Second-order bounds on the number of promoted electrons in cyclic H₅⁻

H₅⁻ is a regular 5-gon in the yz plane with a vertex on the z axis. It has H–H = 1.14 Å. Ĥ is the Coulomb Hamiltonian of 6 electrons in 9 orbitals: 1a₁² 2a₁² 1b₂² of Hartree–Fock (RHF) in aug-cc-pVDZ, and the span of their 6 most occupied MP2 natural virtuals. Its rounded integrals define a finite-basis problem, not the continuum one. Energies are in Eh, with totals counted from E(RHF) = −2.658 Eh. The Fock levels are 1a₁ −0.424, 2a₁ −0.109, 1b₂ −0.109, 3a₁ 0.615, 2b₂ 0.615, 4a₁ 0.628, 3b₂ 0.628, 5a₁ 0.695 and 1b₁ 0.757. Percentages are uncertified weights of vectors in excitations i → a of the RHF determinant (only the largest are listed).

ψ is the lowest of 782 ¹A₁ states (in C₂v), and A is the number of promoted electrons, the total occupation of the orbitals that RHF leaves empty. Operators are projected on these states. Enclose ⟨A⟩ in ψ with a width quadratic in the error of the trial states φ: configuration interaction truncated by excitation rank. A sharp floor under the second level may be used. Bounds are rounded outwards. Widths are taken from the printed bounds; other table entries, intermediate steps and diagnostics use unrounded values.

As exceptions, shares of the width and ratios quoted in the text come from the printed numbers. The bound s on the sine of φ's angle to ψ is rounded up.

The one-electron matrix of A has the rounded eigenvalues 0 (×3), 1 (×6). Filling the unrounded ones from either end with 3 pairs gives A₋ = 0 ≤ A ≤ A₊ = 6. The second ¹A₁ level (38% 2a₁ → 3a₁), rounded down, is β = 0.340. A verified Cholesky factorization of Ĥ − β plus a rank-one term proves that only ψ lies below it (this step needs the whole matrix, and is not timed below). Let E and a be the means in φ, r = (Ĥ − E)φ, σ = ‖r‖ and f = (A − a)φ. By Temple and Eckart, the sine of φ's angle to ψ is at most s = σ/√(σ² + (β − E)²).

For x ⊥ φ, subtracting [Ĥ, |x⟩⟨φ| − |φ⟩⟨x|] from A leaves ⟨A⟩ unchanged since ψ is an eigenstate (the hypervirial theorem). In φ, the mean becomes a′ = a − 2⟨r, x⟩ and the spread ρ = ‖f − Kx‖, where K is Ĥ − E projected off φ. Splitting ψ along and across φ then puts ⟨A⟩ between a′ ∓ 2sρ + s²(A∓ − a′ ∓ 2σ‖x‖), and solving Kx ≈ f removes the term linear in s.

CISDTQ has E = −0.0787 and σ = 0.01092, so s = 0.01092/√(0.01092² + 0.4187²) ≈ 0.0261. It has a = 0.12451, ‖f‖ = 0.4932 and ⟨r, f⟩ = 0. On f, K has mean 1.2629 and root mean square 1.2923, so the best multiple is x = (1.2629/1.2923²) f = 0.756 f, with ρ = 0.4932×√(1 − (1.2629/1.2923)²) ≈ 0.10. With x minimizing ρ among m vectors f, Kf, …:
m | ms | ρ | ‖x‖ | a′ | 2sρ | lower | upper
0 | – | 0.493 | 0 | 0.12451 | 0.0257 | 0.098 | 0.155
1 | 3 | 0.104 | 0.373 | 0.12451 | 0.00545 | 0.118 | 0.134
2 | 9 | 0.0439 | 0.404 | 0.12489 | 0.00229 | 0.1225 | 0.1312
4 | 16 | 0.00673 | 0.416 | 0.12472 | 0.000351 | 0.1242 | 0.1291
8 | 24 | 0.000315 | 0.417 | 0.12473 | 1.64×10⁻⁵ | 0.1246 | 0.1288
16 | 33 | 2.03×10⁻⁷ | 0.417 | 0.12473 | 1.06×10⁻⁸ | 0.1246 | 0.1288

At m = 8 the bounds are 0.12473 − 1.64×10⁻⁵ − 0.000680×(0.125 + 0.0091) and 0.12473 + 1.64×10⁻⁵ + 0.000680×(5.875 + 0.0091). The two terms in ρ are then 0.78% of the width, against 90% at m = 0. The last x is 10% 2a₁ 1b₂ → 3a₁ 2b₂, 7.2% 1b₂² → 3a₁² and 7.2% 2a₁² → 3a₁², and its largest contributions to a′ − a are 2.6×10⁻⁵ (1a₁² 2a₁² 1b₂² → 3a₁² 2b₂² 3b₂²), 2.6×10⁻⁵ (1a₁² 2a₁² 1b₂² → 3a₁² 2b₂² 4a₁²) and 1.9×10⁻⁵ (1a₁² 2a₁² 1b₂ → 3a₁² 2b₂² 3b₂).

Diagonalization gives 0.1248, from which these errors are counted. Each row uses the first m within 15% of its best width, and the last column divides its width by 0.125, the distance from RHF's 0 to the uncertified true 0.125 (A₋ or A₊ marks a bound no better than that):
φ | dimension | σ | s | error of a | of the last a′ | width at m = 0 | m used | lower | upper | relative width
RHF | 1 | 0.319 | 0.685 | −0.12 | −0.12 | 2.9 | 0 | A₋ | 2.9 | 23
CISD | 77 | 0.0871 | 0.206 | −0.015 | −0.0057 | 0.55 | 4 | 0.10 | 0.38 | 2.2
CISDT | 263 | 0.0772 | 0.183 | −0.011 | −0.0044 | 0.48 | 4 | 0.11 | 0.33 | 1.8
CISDTQ | 552 | 0.0109 | 0.0261 | −0.00028 | −6.1×10⁻⁵ | 0.057 | 8 | 0.1246 | 0.1288 | 0.034
CISDTQ5 | 726 | 0.00811 | 0.0194 | −0.00015 | −3.2×10⁻⁵ | 0.041 | 8 | 0.1247 | 0.1270 | 0.018

For RHF the commutator gains less than 15%. From CISD to CISDTQ5, s falls 11-fold, the plain width 13-fold and the corrected one 120-fold. Every other configuration has A ≥ 1, so the RHF determinant has a weight of at least 0.8730 in ψ. The largest changes of occupation from RHF are 1a₁ −0.026, 2a₁ −0.049, 1b₂ −0.049, 3a₁ +0.039 and 2b₂ +0.039 (uncertified).

Changing H–H from 1.14 Å, with new orbitals, CISDTQ5 gives:
H–H | RHF | range | s | m | ρ | a′ | lower | upper
1.00 Å | 0 | [0, 6] | 0.017 | 8 | 0.00046 | 0.1097 | 0.1096 | 0.1114
1.30 Å | 0 | [0, 6] | 0.027 | 8 | 0.00028 | 0.1531 | 0.1530 | 0.1572

So ⟨A⟩ rises at each step from 1.00 Å to 1.30 Å.